Proving the ground-state spin of a tetrahedron as the repulsion varies

The four sites have one orbital each, and the six bonds are 1–2–3–4, 1–3, 1–4 and 2–4. The Hamiltonian is H = −t Σ hᵢⱼ + U Σ nᵢ↑nᵢ↓ + V Σ (nᵢ − 1)(nⱼ − 1), where hᵢⱼ = Σσ (c†ᵢσ cⱼσ + h.c.) hops along a bond. Here t = −1 and V = 3 on the bonds, so energies are in units of |t|.

E(S) is the finite model's lowest energy with three electrons and total spin S. Which spin is lowest at each point of 1.5 ≤ U ≤ 6?

Lower bounds are rounded down (after a tiny safety margin that can shift even round values), intervals where the spin is proved are rounded inwards, and those that contain a crossing outwards. Percentages come from the printed intervals.

The one-electron levels are −1 (three times) and 3, so three free electrons leave an open shell, with three in the three orbitals at −1. Values on a grid prove nothing in between, but each E is a minimum of functions linear in U, and so is concave. It therefore lies above the chord through any two lower bounds, between their points, and below the straight line ⟨H(U)⟩ of any one trial state, whose slope is that state's number of doubly occupied sites. The lower bounds below come from verified Cholesky factorizations (the numbers of multiplets are 20 for S = 1/2 and four for S = 3/2; 0.06 s in all), and the lines from the lowest state at each point, rounded upwards.

U | E(1/2) ≥ | line above E(1/2) | E(3/2) ≥ | line above E(3/2)
1.5 | −4.2123 | −5.4952 + 0.8554U | −3.0001 | −2.9999
3.01 | −2.9976 | −3.7471 + 0.2491U | −3.0001 | −2.9999
3.02 | −2.9951 | −3.7443 + 0.2482U | −3.0001 | −2.9999
3.05 | −2.9877 | −3.7359 + 0.2454U | −3.0001 | −2.9999
3.2 | −2.9519 | −3.694 + 0.232U | −3.0001 | −2.9999
4 | −2.7913 | −3.4819 + 0.1727U | −3.0001 | −2.9999
6 | −2.5414 | −3.0753 + 0.0891U | −3.0001 | −2.9999

Between U = 1.5 and 3.01, the chord under E(3/2) minus the line −5.4952 + 0.8554U above E(1/2) goes from 1.2120 to −0.079654, which gives S = 1/2 from 1.5 up to 2.916. The points were chosen one at a time, each near the middle of a long stretch that was still open. Using every interval's chords and the lines from its two ends, they decide this much:

point added | proved | share of the range left open
1.5 and 6 | S = 1/2 on (1.5, 2.91); S = 3/2 on (4.77, 6) | 41%
4 | S = 1/2 on (1.5, 2.91); S = 3/2 on (3.64, 6) | 16%
3.2 | S = 1/2 on (1.5, 2.99); S = 3/2 on (3.14, 6) | 3.3%
3.05 | S = 1/2 on (1.5, 2.998); S = 3/2 on (3.035, 6) | 0.82%
3.02 | S = 1/2 on (1.5, 2.998); S = 3/2 on (3.015, 6) | 0.38%
3.01 | S = 1/2 on (1.5, 2.998); S = 3/2 on (3.008, 6) | 0.22%

The doublet and the quartet cross somewhere in 2.998 ≤ U ≤ 3.008. At U = 3.01 their lines' slopes are 0.2491 and 0, so raising U favours the quartet.